Bounds on the magnetization curve of the spin-1/2 Heisenberg antiferromagnet on a modulated ruby lattice, J = (1/4, 1, 1/3)

Spins 1/2 sit on an infinite ruby lattice with a periodic pattern of couplings. Its 2D cell has six sites (A1 to A6), and A5(0,1) is A5 shifted by (0,1) cells. Each cell's twelve bonds form three symmetry classes:
class 1, J₁ = 1/4: A1–A5(0,1), A2–A3(−1,0), A4–A6 (making dimers)
class 2, J₂ = 1: A1–A3, A1–A6, A2–A4, A2–A5, A3–A6, A4–A5 (making triangles)
class 3, J₃ = 1/3: A1–A2, A3–A4(0,1), A5–A6(−1,0) (making dimers)
H = Σ J Sᵢ·Sⱼ − h Σ Sᶻᵢ counts each bond once, with ħ = 1. Bound the ground-state energy per site e at every h ≥ 0, and the field h* at which all spins become polarized.

Decimal bounds and ranges are rounded outwards (lower ends down, upper ends up). Gaps and the trial energy's size come from the rounded bounds.

Let c₁, c₂, c₃ be the mean of ⟨S·S⟩ over each class, and m that of ⟨Sᶻ⟩. Then e = (1/8)c₁ + c₂ + (1/6)c₃ − hm. A piece with total spin T has Tᶻ ≤ T, so any rising line under its levels, plotted against T, is an operator inequality in Tᶻ. Averaged over the piece's symmetry copies, it holds for these means in any state. S₁, S₂, … are a piece's spins as listed, and a sum of spins shares its letter with its quantum number.

The bond A1–A5(0,1) has levels −3/4, 1/4 at T = 0, 1, so c₁ ≥ max[−3/4, 2m − 3/4].
The bond A1–A3 likewise gives c₂ ≥ max[−3/4, 2m − 3/4].
The bond A1–A2 likewise gives c₃ ≥ max[−3/4, 2m − 3/4].
(a) On the triangle {A1, A3, A6}, T = S₁+S₂+S₃ gives S₁·S₂ + S₁·S₃ + S₂·S₃ = (1/2)T(T+1) − 9/8. Its lowest level for each T is −3/4, 3/4 at T = 1/2, 3/2, and Tᶻ averages to 3m. So
  3c₂ ≥ max[−3/4, (9/2)m − 3/2].
(b) On the 5-site piece {A1, A2, A5(0,1), A3, A6}, K = S₄+S₅, L = S₂+S₃+K and T = S₁+L give 2S₁·L + S₄·S₅ = T(T+1) − L(L+1) + (1/2)K(K+1) − 3/2. Its lowest level for each T is −11/4, −11/4, 9/4 at T = 1/2, 3/2, 5/2, and Tᶻ averages to 5m. So
  2c₁ + 5c₂ + 2c₃ ≥ max[−11/4, 25m − 41/4].

Minimizing e under these, with c₁ ≤ 1/4, c₂ ≤ 1/4, c₃ ≤ 1/4 and |m| ≤ 1/2, gives a broken line:
h | optimal c₁, c₂, c₃ | optimal m | e ≥
0 to 1/12 | 0, −1/4, −3/4 | 0 | −3/8
1/12 to 107/96 | −1/3, −1/4, −5/12 | 1/6 | −13/36 − (1/6)h
107/96 to 25/12 | −49/124, −29/124, −49/124 | 11/62 | −1039/2976 − (11/62)h
above 25/12 | 1/4, 1/4, 1/4 | 1/2 | 31/96 − (1/2)h
As e is concave in h, and its slope is at least −1/2, only the corners need proof, each by a positive combination of the inequalities:
  h = 0: e = (1/24)c₃ + (11/16)c₂ + (1/16)(2c₁ + 5c₂ + 2c₃) ≥ −1/32 − 11/64 − 11/64 = −3/8
  h = 1/12: e = (1/24)(c₃ − 2m) + (11/16)c₂ + (1/16)(2c₁ + 5c₂ + 2c₃) ≥ −1/32 − 11/64 − 11/64 = −3/8
  h = 107/96: e = (1/24)(c₃ − 2m) + (11/32)(2c₂ − 3m) + (1/16)(2c₁ + 5c₂ + 2c₃) ≥ −1/32 − 11/32 − 11/64 = −35/64
  h = 25/12: e = (1/8)(c₁ − 2m) + (1/6)(c₃ − 2m) + (1/2)(2c₂ − 3m) ≥ −3/32 − 1/8 − 1/2 = −23/32

Trial states give upper bounds. In the cone state the spins have azimuth 0° at A1, 180° at A2, 120° at A3, 60° at A4, 300° at A5, 240° at A6, advancing by 120° and 240° per cell along the axes, and one polar angle θ. So e ≤ −(19/96) sin²θ + (31/96) cos²θ − (1/2)h cos θ, which is least at cos θ = (12/25)h, up to 1.
State 1 has each class-2 triangle at its lowest level with T = Tᶻ = 1/2, shared equally by its sites: c₁ = 1/36, c₂ = −1/4, c₃ = 1/36 and m = 1/6, so e ≤ −209/864 − (1/6)h.
State 2 has all spins up: c₁ = 1/4, c₂ = 1/4, c₃ = 1/4 and m = 1/2, so e ≤ 31/96 − (1/2)h.

The pieces are added one at a time below. Gaps are relative to 0.241, the size of the trial energy at h = 0. The last column is what the inequalities allow once e is at most the trial energy, before that is rounded.
h | e ≥ from bonds | with (a) | with (b) | e ≤ | gap | m over its saturated value
0 | −0.969 | −0.469 | −0.375 | −0.241 (state 1) | 56% | ≤ 0.46
0.5 | −0.969 | −0.469 | −0.445 | −0.325 (state 1) | 50% | ≤ 0.50
1 | −0.969 | −0.539 | −0.528 | −0.408 (state 1) | 50% | 0.07 to 0.58
1.5 | −0.969 | −0.622 | −0.616 | −0.491 (state 1) | 52% | 0.16 to 0.78
2 | −0.969 | −0.705 | −0.704 | −0.677 (cone) | 11% | 0.31 to 0.98

Above h = 25/12 the lower bound equals the polarized state's energy, so h* ≤ 25/12 < 2.084. The cone is lower than that state up to h = 25/12. So h* = 25/12 exactly.